Testing 14 moments of four fermion modes

The c are fermion operators, and n = c†c. Does any state have these means?
  (a) ⟨n₁⟩ = 0.18, ⟨n₂⟩ = 0.42, ⟨n₃⟩ = 0.48, ⟨n₄⟩ = 0.72, ⟨n₁n₃⟩ = 0.18, ⟨n₁n₄⟩ = 0.18, ⟨n₂n₃⟩ = 0.08, ⟨n₂n₄⟩ = 0.22, ⟨n₃n₄⟩ = 0.32, ⟨c†₃c₄⟩ = 0.18, ⟨n₂c†₃c₄⟩ = 0.16, ⟨n₃c†₁c₂⟩ = 0.38, ⟨c†₁c†₂c₄c₃⟩ = 0.18, ⟨c†₁c†₄c₃c₂⟩ = 0.12
  (b) ⟨n₁⟩ = 0.7, ⟨n₂⟩ = 0.22, ⟨n₃⟩ = 0.74, ⟨n₄⟩ = 0.04, ⟨n₁n₃⟩ = 0.64, ⟨n₁n₄⟩ = 0, ⟨n₂n₃⟩ = 0.16, ⟨n₂n₄⟩ = 0, ⟨n₃n₄⟩ = 0.04, ⟨c†₃c₄⟩ = 0, ⟨n₂c†₃c₄⟩ = 0.1, ⟨n₃c†₁c₂⟩ = −0.32, ⟨c†₁c†₂c₄c₃⟩ = −0.22, ⟨c†₁c†₄c₃c₂⟩ = 0.1
  (c) ⟨n₁⟩ = 0.1, ⟨n₂⟩ = 0.9, ⟨n₃⟩ = 0.9, ⟨n₄⟩ = 0.1, ⟨n₁n₃⟩ = 0.05, ⟨n₁n₄⟩ = 0, ⟨n₂n₃⟩ = 0.8, ⟨n₂n₄⟩ = 0.05, ⟨n₃n₄⟩ = 0.05, ⟨c†₃c₄⟩ = 0.2, ⟨n₂c†₃c₄⟩ = 0.2, ⟨n₃c†₁c₂⟩ = −0.2, ⟨c†₁c†₂c₄c₃⟩ = −0.05, ⟨c†₁c†₄c₃c₂⟩ = 0
  (d) ⟨n₁⟩ = 0.62, ⟨n₂⟩ = 0.22, ⟨n₃⟩ = 0.68, ⟨n₄⟩ = 0.68, ⟨n₁n₃⟩ = 0.06, ⟨n₁n₄⟩ = 0.56, ⟨n₂n₃⟩ = 0.16, ⟨n₂n₄⟩ = 0.16, ⟨n₃n₄⟩ = 0.36, ⟨c†₃c₄⟩ = −0.18, ⟨n₂c†₃c₄⟩ = 0.26, ⟨n₃c†₁c₂⟩ = −0.14, ⟨c†₁c†₂c₄c₃⟩ = −0.2, ⟨c†₁c†₄c₃c₂⟩ = 0.16

(a) For A = x₁·c†₁c₄c₃ + x₂·n₂c₁ + x₃·n₃c₂ + x₄·c†₄c₃c₂ with real x, every state has ⟨A†A + AA†⟩ = xᵀMx ≥ 0 (the T2 condition). Here Mᵢⱼ is the real part of ⟨Oᵢ†Oⱼ + OⱼOᵢ†⟩, for the operators O in A. The given means are real, so the adjoint of each operator has the same mean:
  M₁₁ = ⟨n₁⟩ − ⟨n₁n₃⟩ − ⟨n₁n₄⟩ + ⟨n₃n₄⟩; M₁₂ = 0; M₁₃ = ⟨c†₁c†₂c₄c₃⟩; M₁₄ = 0
  M₂₂ = ⟨n₂⟩; M₂₃ = −⟨n₃c†₁c₂⟩; M₂₄ = −⟨c†₁c†₄c₃c₂⟩
  M₃₃ = ⟨n₃⟩; M₃₄ = ⟨c†₃c₄⟩ − ⟨n₂c†₃c₄⟩
  M₄₄ = ⟨n₄⟩ + ⟨n₂n₃⟩ − ⟨n₂n₄⟩ − ⟨n₃n₄⟩
With the given numbers, M = [[0.14, 0, 0.18, 0], [0, 0.42, −0.38, −0.12], [0.18, −0.38, 0.48, 0.02], [0, −0.12, 0.02, 0.26]]. No principal 2 × 2 minor is negative. Completing squares,
  50xᵀMx = (1/7)(7x₁ + 9x₃)² + (1/13)(−6x₂ + x₃ + 13x₄)² + (1/3081)(237x₂ − 241x₃)² − (10783/1659)x₃².

The squared forms are independent, so a negative coefficient makes xᵀMx negative for some x, and no state has these means. For example, A = −n₂c₁ − n₃c₂ + c†₁c₄c₃ demands ⟨n₁⟩ + ⟨n₂⟩ + ⟨n₃⟩ − ⟨n₁n₃⟩ − ⟨n₁n₄⟩ + ⟨n₃n₄⟩ − 2⟨n₃c†₁c₂⟩ − 2⟨c†₁c†₂c₄c₃⟩ ≥ 0, but 0.18 + 0.42 + 0.48 − 0.18 − 0.18 + 0.32 − 2·0.38 − 2·0.18 = −0.08.

(b) With the given numbers, M = [[0.1, 0, −0.22, 0], [0, 0.22, 0.32, −0.1], [−0.22, 0.32, 0.74, −0.1], [0, −0.1, −0.1, 0.16]]. Completing squares,
  50xᵀMx = (1/5)(5x₁ − 11x₃)² + (1/8)(−5x₂ − 5x₃ + 8x₄)² + (1/504)(63x₂ + 103x₃)² − (3583/315)x₃².

No state has these means: A = −n₂c₁ + n₃c₂ + c†₁c₄c₃ demands ⟨n₁⟩ + ⟨n₂⟩ + ⟨n₃⟩ − ⟨n₁n₃⟩ − ⟨n₁n₄⟩ + ⟨n₃n₄⟩ + 2⟨n₃c†₁c₂⟩ + 2⟨c†₁c†₂c₄c₃⟩ ≥ 0, but 0.7 + 0.22 + 0.74 − 0.64 + 0.04 + 2·(−0.32) + 2·(−0.22) = −0.02.

(c) With the given numbers, M = [[0.1, 0, −0.05, 0], [0, 0.9, 0.2, 0], [−0.05, 0.2, 0.9, 0], [0, 0, 0, 0.8]]. Completing squares,
  20xᵀMx = 16x₄² + (1/2)(2x₁ − x₃)² + (2/9)(9x₂ + 2x₃)² + (299/18)x₃².

No square has a negative coefficient, which proves nothing by itself. But the means are those of −|1100⟩ − |1010⟩ + 4|0110⟩ + |0101⟩ + |0011⟩ (created in the order of the modes), of squared norm 20.

(d) With the given numbers, M = [[0.36, 0, −0.2, 0], [0, 0.22, 0.14, −0.16], [−0.2, 0.14, 0.68, −0.44], [0, −0.16, −0.44, 0.32]]. Completing squares,
  50xᵀMx = (2/9)(9x₁ − 5x₃)² + (1/4)(−4x₂ − 11x₃ + 8x₄)² + (1/7)(7x₂ − 4x₃)² − (1031/252)x₃².

No state has these means: A = n₂c₁ + 2n₃c₂ + c†₁c₄c₃ + 3c†₄c₃c₂ demands ⟨n₁⟩ + ⟨n₂⟩ + 4⟨n₃⟩ + 9⟨n₄⟩ + 12⟨c†₃c₄⟩ − ⟨n₁n₃⟩ − ⟨n₁n₄⟩ + 9⟨n₂n₃⟩ − 9⟨n₂n₄⟩ − 8⟨n₃n₄⟩ − 12⟨n₂c†₃c₄⟩ − 4⟨n₃c†₁c₂⟩ + 4⟨c†₁c†₂c₄c₃⟩ − 6⟨c†₁c†₄c₃c₂⟩ ≥ 0, but 0.62 + 0.22 + 4·0.68 + 9·0.68 + 12·(−0.18) − 0.06 − 0.56 + 9·0.16 − 9·0.16 − 8·0.36 − 12·0.26 − 4·(−0.14) + 4·(−0.2) − 6·0.16 = −0.3.